Five strictly correlated electrons in a Gaussian cloud

In continuous three-dimensional space, five electrons have a density ρ ∝ exp(−r²). Pairs at distance d repel with w = exp(−d/2)/d. V is the least mean repulsion of any plan, a joint distribution of the 5 positions with density ρ.

Bounds on V are rounded outwards (lower ones down, upper ones up), and percentages come from the printed numbers.

A first bound uses only ∫r²ρ = 5·1.5 = 7.5. As Σ_{i<j} d² = 5Σ|r_i|² − |Σr_i|², the mean d² of the 10 pairs is at most (1/2)·7.5 = 3.75, and since w is falling and convex in d², V is at least 10 times w at that d²: V ≥ 1.96.

Upper bounds. The mean number N(r) within r is 1, 2, … at r = 0.709, 0.967, 1.21, 1.52. Cut ρ into 2000 thin shells of equal weight, deal them into 400 equally likely configurations, optimize each one's angles and rotate it at random. Placing electrons at N(r) = t, 1 + t, 2 + t, … for 0 < t < 1 gives V ≤ 2.56539, the zigzag t, 2 − t, 2 + t, 4 − t, 4 + t gives 2.52100, and annealing the deal gives 2.51239 (9 s).

Lower bounds. Suppose w ≥ g = u(r) + u(r′) + Σ_{l≤L} K_l(r, r′) P_l(cos θ) at all radii and mutual angles θ, where each kernel K_l is positive semidefinite. Summed over all pairs and self-pairs, its term is a sum of squared multipole moments, which average at least those of ρ (zero for l > 0). So V ≥ 4∫ρu + ½∬ρρK₀ − ½Σ∫ρK_l(r, r). A semidefinite program finds g in 18 radial splines, and interval arithmetic checks it everywhere, lowering it slightly where needed. Gaps to the best plan are relative to its repulsion:
L | unknowns | V ≥ | gap | time | g at r = r′ = 1.1
0 | 171 | 1.72162 | 31% | 4 s | 0.151
1 | 342 | 2.48621 | 1.0% | 6 s | 0.286 + 0.178 cos θ
2 | 513 | 2.51092 | 0.059% | 8 s | 0.318 + 0.221 cos θ + 0.054 P₂
3 | 684 | 2.51099 | 0.056% | 9 s | 0.318 + 0.222 cos θ + 0.054 P₂
4 | 855 | no gain | 0.056% | 10 s | 0.318 + 0.222 cos θ + 0.054 P₂
Terms of g under 0.0005 in size are left out.

So 2.51099 ≤ V ≤ 2.51239. What follows is uncertified.

The bound's derivative approximates the Kantorovich potential v = δV/δρ; a trap −v would balance the repulsion. The last three columns are averages over the best plan, for an electron at r and for the count within r:
r | N(r) | ρ | v − v(2) | outward force | distance to nearest neighbour | count's variance
0.39 | 0.20 | 0.77 | 1.35 | 0.77 | 1.3 | 0.16
0.58 | 0.60 | 0.64 | 1.18 | 0.97 | 1.3 | 0.24
0.73 | 1.07 | 0.53 | 1.03 | 1.0 | 1.3 | 0.30
0.86 | 1.56 | 0.43 | 0.899 | 1.0 | 1.3 | 0.48
0.97 | 2.01 | 0.35 | 0.789 | 0.99 | 1.3 | 0.50
1.1 | 2.55 | 0.27 | 0.662 | 0.94 | 1.3 | 0.37
1.2 | 2.95 | 0.21 | 0.569 | 0.91 | 1.4 | 0.22
1.3 | 3.32 | 0.17 | 0.480 | 0.87 | 1.5 | 0.22
1.5 | 3.94 | 0.095 | 0.317 | 0.77 | 1.5 | 0.07
1.7 | 4.39 | 0.050 | 0.175 | 0.66 | 1.6 | 0.24
2 | 4.77 | 0.016 | 0 | 0.52 | 1.9 | 0.18

How closely the rounded series for g follow w at r = r′ = 1.1 (rounded and not yet lowered, they can slightly exceed it):
θ | w | L = 1 | L = 2 | L = 3
15° | 3.017 | 0.458 | 0.580 | 0.581
30° | 1.321 | 0.440 | 0.543 | 0.544
45° | 0.780 | 0.412 | 0.488 | 0.488
60° | 0.524 | 0.375 | 0.422 | 0.422
75° | 0.382 | 0.332 | 0.354 | 0.354
90° | 0.295 | 0.286 | 0.291 | 0.291
105° | 0.239 | 0.240 | 0.239 | 0.239
120° | 0.202 | 0.197 | 0.201 | 0.200
150° | 0.163 | 0.132 | 0.160 | 0.159
180° | 0.151 | 0.108 | 0.151 | 0.150

Each program's dual is a relaxed pair distribution. In any plan 5 + 2⟨Σ_{i<j} P_l(cos θ)⟩ is a mean square, but these distributions need to keep it nonnegative only for l ≤ L:
l | L = 1 | L = 2 | L = 3 | plan
1 | 0.2 | 0.2 | 0.2 | 0.2
2 | −2.6 | 0.4 | 0.4 | 0.4
3 | 11 | 6 | 6 | 7
4 | 8 | 10 | 9 | 8
5 | −0.3 | 0.8 | 1.3 | 3
6 | 5 | 7 | 6 | 5

Some of the plan's configurations, as radii and angles from the outermost, with their repulsion before rounding:
1.5 at 0°, 1.5 at 138°, 1.1 at 105°, 1.1 at 101°, 0.31 at 67°: repulsion 2.51
1.7 at 0°, 1.4 at 152°, 1.1 at 101°, 0.93 at 94°, 0.45 at 68°: repulsion 2.53
1.9 at 0°, 1.3 at 160°, 0.99 at 96°, 0.89 at 90°, 0.54 at 68°: repulsion 2.52
1.7 at 0°, 1.4 at 144°, 1.2 at 109°, 0.66 at 82°, 0.62 at 80°: repulsion 2.55
1.8 at 0°, 1.4 at 150°, 1.1 at 106°, 0.68 at 80°, 0.63 at 77°: repulsion 2.54